Local energies of the spin-3/2 Ising–Heisenberg bond-alternating chain with single-ion anisotropy

Each cell n ∈ ℤ has spins aₙ and bₙ of length 3/2 (ħ = 1), and

H = Σₙ [aᶻₙbᶻₙ + 0.25 [bₙ·aₙ₊₁ + (aᶻₙ)² + (bᶻₙ)²]].

Bound the ground-state energy per cell, e, by Barta's inequality with Jastrow functions.

Bounds are rounded outwards (lower ones down, upper ones and ⟨H⟩ up). Gaps come from the printed bounds.

Turning every aₙ by π about z leaves no positive off-diagonal element. The ground state is then nonnegative, so for any ψ > 0, e is an average of the local energy Hψ/ψ per cell over configurations, and at least its minimum. For spins of length s and z component m, put ψ = φ Π √binomial(2s, s + m). A step from m to m ± 1 then contributes s ∓ m in place of a square root. A pattern lists the sites in the order a₁, b₁, a₂, … and repeats. Single and double arrows are m = ±½ and ±3/2.

For φ = 1 the local energy is 3.9375 on ⇑⇑, 1.1875 on ⇑↑, −1.0625 on ⇑↓, −2.8125 on ⇑⇓ and −0.8125 on ↑↓, and a search of all patterns finds nothing lower than −2.8125.

For φ = Πₙ u^((aᶻₙ)² + (bᶻₙ)²), lowering bᶻₙ and raising aᶻₙ₊₁ multiplies φ by u^(−2bᶻₙ + 2aᶻₙ₊₁ + 2) (with the values before the move).

pattern | local energy | at u = 5/3
⇑⇑ | 3.9375 | 3.9375
⇑↑ | 1.1875 | 1.1875
⇑↓ | −0.3125 − 0.75u⁻² | −0.5825
⇑⇓ | −1.6875 − 1.125u⁻⁴ | −1.8333
↑↑ | 0.4375 − 0.5u² | −0.9514
↑↓ | −0.6875 − 0.125u⁴ | −1.6520

Each piece of the local energy depends on at most two consecutive spins, so a configuration is a path through overlapping words, and the lowest is a cycle. The table shows a few, including the lowest from a search of them all, the pattern ⇑⇓, so e ≥ −1.8333.

For φ = Πₙ u^(2 aᶻₙbᶻₙ) v^(2 bᶻₙaᶻₙ₊₁), lowering bᶻₙ and raising aᶻₙ₊₁ multiplies φ by u^(−2aᶻₙ + 2bᶻₙ₊₁) v^(2bᶻₙ − 2aᶻₙ₊₁ − 2).

pattern | local energy | at u = 3/4, v = 3/4
⇑⇑ | 3.9375 | 3.9375
⇑↑ | 1.5625 − 0.375u² | 1.3516
⇑↓ | −0.3125 − 0.75u⁴v² | −0.4460
⇑⇓ | −1.6875 − 1.125u⁶v⁴ | −1.7509
↑↓ | −0.1875 − 0.125u⁻²v⁻⁴ − 0.5u² | −1.1711
↓⇑⇓↑ | −0.4375 − 0.0625u⁻⁶v⁻⁴ − 0.5625u²v⁴ − 0.25u⁶ | −1.6920

With words of four spins, the search finds no cycle below the pattern ⇑⇓, so e ≥ −1.7509.

For φ = Πₙ u^((aᶻₙ)² + (bᶻₙ)²) v^(2 aᶻₙbᶻₙ) w^(2 (aᶻₙaᶻₙ₊₁ + bᶻₙbᶻₙ₊₁)) t^(2 bᶻₙaᶻₙ₊₁), lowering bᶻₙ and raising aᶻₙ₊₁ multiplies φ by u^(−2bᶻₙ + 2aᶻₙ₊₁ + 2) v^(−2aᶻₙ + 2bᶻₙ₊₁) w^(−2bᶻₙ₋₁ + 2aᶻₙ − 2bᶻₙ₊₁ + 2aᶻₙ₊₂) t^(2bᶻₙ − 2aᶻₙ₊₁ − 2).

pattern | local energy | at u = 9/8, v = 11/12, w = 12/11, t = 4/5
⇑⇑ | 3.9375 | 3.9375
⇑↑ | 1.5625 − 0.375v²w⁻⁴ | 1.3400
⇑↓ | −0.3125 − 0.75u⁻²v⁴w⁻⁸t² | −0.4460
⇑⇓ | −1.6875 − 1.125u⁻⁴v⁶w⁻¹²t⁴ | −1.7476
↑↓ | −0.1875 − 0.5v²w⁻⁴ − 0.125u⁴v⁻²w⁴t⁻⁴ | −1.3081
↓⇑⇓↑ | −0.4375 − 0.5625u⁻⁴v²w⁻⁴t⁴ − 0.25v⁶w⁻¹² − 0.0625u⁴v⁻⁶w¹²t⁻⁴ | −1.7454

With words of six spins, the search finds no cycle below the pattern ⇑⇓, so e ≥ −1.7476.

A matrix-product state of bond dimension 16 gives e ≤ −1.744148. Each row below optimizes one factor for every product of z components of its type and of even degree. Distances count places in the order above. The factors printed above were simplified, so a row of the same type can do better. A gap is the distance to −1.744148 as a fraction of that bound's depth below the infinite-temperature energy of 0.625.

products | factors | e ≥ | gap | some lowest patterns | ⟨H⟩ in ψ | time
one site | 2 | −1.813 | 2.9% | ↑↓, ⇓⇑ | 0.62501 | 0.01 s
pairs, distance ≤ 1 | 4 | −1.7475 | 0.14% | ⇓⇑, ↓⇑⇓↑ | −1.291 | 0.02 s
pairs, distance ≤ 2 | 6 | −1.7475 | 0.14% | ⇓⇑, ↓⇑⇓↑ | −1.328 | 0.04 s
degree ≤ 4, distance ≤ 1 | 10 | −1.74462 | 0.020% | ⇑⇓, ↑↓, ⇓⇑ | −1.498 | 0.07 s
degree ≤ 4, distance ≤ 2 | 24 | −1.74462 | 0.020% | ⇑⇓, ↑↓, ⇓⇑ | −1.512 | 0.3 s

So local energies and that state give −1.74462 ≤ e ≤ −1.744148. The lower bound comes from the optimized factors of the row “degree ≤ 4, distance ≤ 2”, by a separate certificate that is not printed. For comparison, locally translation-invariant density matrices on five spins give e ≥ −1.744154 (2 s). Altogether, with those density matrices, −1.744154 ≤ e ≤ −1.744148.